Bose–Bose mixture on the edge-centred diamond lattice at filling 1/2 + 1/4

Each site of the infinite edge-centred diamond lattice (a B site divides each bond of a diamond lattice of A sites) holds any number of bosons a and b, with n = n_a + n_b. An A site (1/3 of all) has 4 neighbours, and a B site has 2 neighbours.
H = −Σ_⟨ij⟩ K_ij + Σ u_i, with K_ij = a_i†a_j + ¼b_i†b_j + h.c. and u = 2n_a(n_a − 1) + 4n_b(n_b − 1) + n_a n_b.
Bound e, the lowest energy per site at mean density ⟨n_a⟩ = 1/2 and ⟨n_b⟩ = 1/4.

Bounds and percentage ranges are rounded outwards (lower ends down, upper ends up). Gaps and other percentages come from the printed numbers.

Anderson's bound writes H as a sum of overlapping cluster Hamiltonians h, each at least its lowest level. A chemical potential handles the density: replacing u by v = u + 1.19n_a + 0.25n_b shifts e by 0.6575. Each h conserves N = Σ n, so small N can be diagonalized (levels at or near the minimum are rounded down, to certified floors). For the tail of large N, h is bounded by a sum of one-site floors, since K_ij ≤ κ_i + κ_j with κ = n_a + ¼n_b, and minimizing over the composition gives u ≥ 1.55n² − 2n_a − 4n_b. Of the coefficients of n_a and n_b, the lower is used for n.
A bond, from A to B, has h = −K₁₂ + ¼v₁ + ½v₂. On |0, ab⟩, |b, a⟩, |a, b⟩, |ab, 0⟩ it is [1.22, −1/4, −1, 0; −1/4, 0.6575, 0, −1; −1, 0, 0.4225, −1/4; 0, −1, −1/4, 0.61]. For N = 0…5 the lowest levels, with their (N_a, N_b), are 0, −0.5648 (1, 0), −0.5657 (2, 0), −0.397 (2, 1), 0.224 (2, 2), 1.205 (3, 2). For whole n the floor is 0.3875n² − 1.2025n ≥ 2n − 6.61 on A and 0.775n² − 2.125n ≥ 2n − 5.4 on B, so h ≥ 2N − 12.01, which is at least −0.01 from N = 6 on. So e ≥ −0.6575 + 4/3 × (−0.5657) ≥ −1.412.

For the star of bonds around an A site, let h be u + 1.3n_a − 0.04n_b at the centre, plus the mean of 2u + 2.6n_a − 0.08n_b − 4K over its 4 neighbours. For N = 0…7 the lowest levels, with their (N_a, N_b), are 0, −1.051 (1, 0), −1.55 (2, 0), −1.761 (2, 1), −1.7625 (3, 1), −1.659 (3, 2), −1.419 (3, 3), −1.036 (3, 4), and none is below −0.345 from there to N = 14. For whole n the floor is 1.55n² − 5.04n ≥ 3n − 10.17 on the centre and 0.775n² − 2.27n ≥ 3n − 8.835 on each of 4 tips, so h ≥ 3N − 45.51, which is at least −0.51 from N = 15 on. The stars add up to H with u replaced by u + 1.3n_a − 0.04n_b, so e ≥ −0.64 + 1/3 × (−1.7625) ≥ −1.228.

Trial states bound e from above. The best Gutzwiller product of one-site states that was found has probabilities P(0), P(1), … ≈ 0.311, 0.493, 0.175, 0.020, 0.001, <0.001, … with |⟨a⟩| = 0.77 and |⟨b⟩| = 0.46 on A, and 0.432, 0.470, 0.093, 0.005, <0.001, … with |⟨a⟩| = 0.62 and |⟨b⟩| = 0.44 on B. From its unrounded amplitudes, on-site energy 0.322 and hopping −1.4106 give e ≤ −1.088. Products of clusters of 2 and 1 sites, holding 1/4 of the bonds, give −1.098. Those of 3 sites, holding 1/2 of the bonds, give −1.109.

In the table, a cluster's bonds first have equal weights within a class, each with its share of its ends. Then each u, n_a, n_b and bond gets its own weight. The chemical potential is optimized for every entry. Sectors up to the listed N (lower for a row's smaller clusters) are certified one by one, on symmetric states, which hold the lowest level by Perron–Frobenius. Gaps from the reweighted bounds to −1.109 are relative to T = 1.41, the size of the hopping energy in the cluster product.
clusters | sites | N ≤ | states in the largest sector | e ≥ (equal) | e ≥ (reweighted) | gap | seconds
bonds | 2 | 18 | 100 | −1.410 | −1.410 | 21% | 1
pairs of adjacent bonds | 3, 3 | 10 | 225 | −1.302 | −1.286 | 13% | 2
stars | 5, 3 | 15 | 8579 | −1.259 | −1.228 | 8.4% | 12

Once averaged over the lattice's symmetries, a state has the same ⟨n⟩, ⟨u⟩ and ⟨K⟩ throughout each class, and reweighting exploits that. The optimum of the equally weighted stars has these uncertified averages:
part | averages | its best share of the class's u or K
α: 1 A site of degree 4 | ⟨n⟩ = 0.92, ⟨u⟩ = 0.42 | 0.99
β: 4 B sites of degree 1 | ⟨n⟩ = 0.55, ⟨u⟩ = 0.10 | 1.00
4 bonds α–β | ⟨K⟩ = 1.04 | 1.00
γ: 1 B site of degree 2 | ⟨n⟩ = 0.80, ⟨u⟩ = 0.23 | <0.01
δ: 2 A sites of degree 1 | ⟨n⟩ = 1.10, ⟨u⟩ = 0.51 | 0.01
2 bonds γ–δ | ⟨K⟩ = 1.31 | <0.01
After reweighting, and leaving out any cluster whose bonds get almost no weight, ⟨u⟩ = 0.50 on A sites, ⟨u⟩ = 0.15 on B sites and ⟨K⟩ = 1.12 on bonds. Leaving the weights of n, of u or of the bonds unoptimized gives −1.247, −1.247 or −1.244. With all weights free, also making equivalent sites agree on every P(n) up to n = 4 adds nothing visible. Thus −1.228 ≤ e ≤ −1.109, and the Gutzwiller bound is too high by 1.4% to 10% of T.

With the hopping scaled by s, using reweighted pairs of adjacent bonds:
s | e ≥ | Gutzwiller e ≤
1/4 | −0.231 | −0.154
1/2 | −0.555 | −0.422
3/4 | −0.913 | −0.743
5/4 | −1.666 | −1.446
3/2 | −2.051 | −1.813
2 | −2.829 | −2.560
As e is concave in s, the true hopping energy at s = 1 is at least (−2.829 + 1.109)/1 = −1.72 and at most (−1.109 + 0.231)/0.75 < −1.170.